O(3) quantum rotors on the tetragonal lattice

Each site of the infinite tetragonal lattice (square layers directly above one another) has a unit vector n with 3 components, whose squared angular momentum L² has levels l(l + 1). A site has 4 in-plane bonds and 2 interlayer bonds.
H = ½ Σ L_i² − (2/3) Σ_in-plane n_i·n_j − (1/3) Σ_interlayer n_i·n_j.
Bound the ground-state energy per site, e.

Bounds are rounded outwards (lower ones down, upper ones up). Gaps come from the printed bounds.

Write the coupling as −(5/3)n·γn, where the matrix γ has 0.2 on in-plane bonds and 0.1 on interlayer bonds. Then −1 ≤ γ ≤ 1, and dropping L² gives e ≥ −5/3. Next give each bond the share |γ_ij| of its ends' kinetic energy. Its ground state is rotation invariant, and there it is |γ_ij| times the pendulum L² − (10/3) cos θ, with cos θ = n_i·n_j, which is tridiagonal on the zonal harmonics C_l, since cos θ C_l = ((l + 1)C_(l+1) + l C_(l−1))/(2l + 1). Its off-diagonal entries are negative, so putting any positive numbers in place of the C_l bounds it by the least ratio of a row's value to its C_l. Successive ratios C_l/C_(l−1) = 0.387, 0.189, 0.109, 0.0763, 1, 1, … give at least −1.292. The shares add up to ½ per site, so e ≥ −0.646.

Completing a square gives L_i² ≥ div F_i − F_i² for any tangent field F_i. For a matrix B = b(γ), let F_i be the part of (Bn)_i tangent to the sphere, and s = n_i·(Bn)_i. Then L_i² ≥ 2(B_ii − s) + s² − (Bn)_i², and s² − 2s ≥ −1. What is left of H is a quadratic form in unit vectors, which its extreme eigenvalue bounds, so
e ≥ tr b − 1/2 − ½ max(b² + (10/3)γ),
with the trace taken per site and the maximum over −1 ≤ γ ≤ 1. Closed walks, with steps u = 0.2 and v = 0.1, give tr γ² = 4u² + 2v² = 0.18, tr γ⁴ = 36u⁴ + 48u²v² + 6v⁴ = 0.0774 and tr γ⁶ = 400u⁶ + 1080u⁴v² + 360u²v⁴ + 20v⁶ = 0.04434, while tr γ = tr γ³ = tr γ⁵ = 0.
b = 1.65 − 1.01γ has tr b = 1.65 and b² + (10/3)γ = 2.7225 + (1/3000)γ + 1.0201γ² ≤ 3.743, so e ≥ −0.722.
b = 1.83 − 1.04γ − 0.53γ² has tr b = 1.7346 and b² + (10/3)γ = 3.3489 − (887/1875)γ − 0.8582γ² + 1.1024γ³ + 0.2809γ⁴ ≤ 3.401, so e ≥ −0.466.
b = 1.834 − 0.909γ − 0.454γ² − 0.298γ³ has tr b = 1.75228 and b² + (10/3)γ = 3.363556 − (659/750000)γ − 0.838991γ² − 0.267692γ³ + 0.74788γ⁴ + 0.270584γ⁵ + 0.088804γ⁶ ≤ 3.3636, so e ≥ −0.430.
The spherical model's b = √(10/3 − (10/3)γ) has tr b ≥ 1.7756 by Gauss quadrature, so e ≥ −0.392, which is the spin-wave energy less 1/2.

From above, independent rotors with |ψ|² = exp(κ cos θ) have ⟨cos θ⟩ = m(κ) = coth κ − 1/κ and energy ¼κm − (5/3)m². At κ = 2.8, m = 0.6503 and e ≤ −0.249. The bound from a Jastrow state, |ψ|² = exp(−0.72 × potential energy), is only −0.115.

The table collects the lower bounds, by the degree of b. Gaps to −0.249 are relative to the best trial state's |e|, 0.249.
method | e ≥ | gap | seconds
single bonds | −0.646 | 159% | –
degree 1 | −0.722 | 190% | 0.01
degree 2 | −0.466 | 87% | 0.008
degree 3 | −0.430 | 73% | 0.009
degree 5 | −0.402 | 61% | 0.02
degree 8 | −0.394 | 58% | 0.06
square root | −0.392 | 57% | 0.1
So −0.392 ≤ e ≤ −0.249. Second-order perturbation theory gives −(2 × 4/9 + 1/9)/6 ≈ −0.167, above a trial state. Spin waves give −5/3 + 1.776 ≈ 0.11, above a trial state.
The structure factor S(k) averages to n² = 1 over the zone. For k ≠ 0, reflection positivity caps each component's susceptibility at 1/ε, with ε = (10/3)(1 − γ(k)), and its double commutator with H is 2/3. So S(k) ≤ ½√(6/ε), whose average is at most ½√6 × 0.617. The rest, at least 0.24, must sit at k = 0, which proves long-range order.

With the coupling scaled, and the better lower bound's gap relative to the size of the upper bound:
factor | e ≥ (bonds) | e ≥ (square root) | e ≤ | state | gap
1/8 | −0.01434 | −0.00393 | −0.00257 | Jastrow | 53%
1/4 | −0.0560 | −0.0161 | −0.0099 | Jastrow | 63%
1/2 | −0.203 | −0.078 | −0.036 | Jastrow | 117%
2 | −1.771 | −1.323 | −1.142 | product | 16%
4 | −4.348 | −3.616 | −3.400 | product | 6.4%
16 | −21.77 | −20.07 | −19.74 | product | 1.7%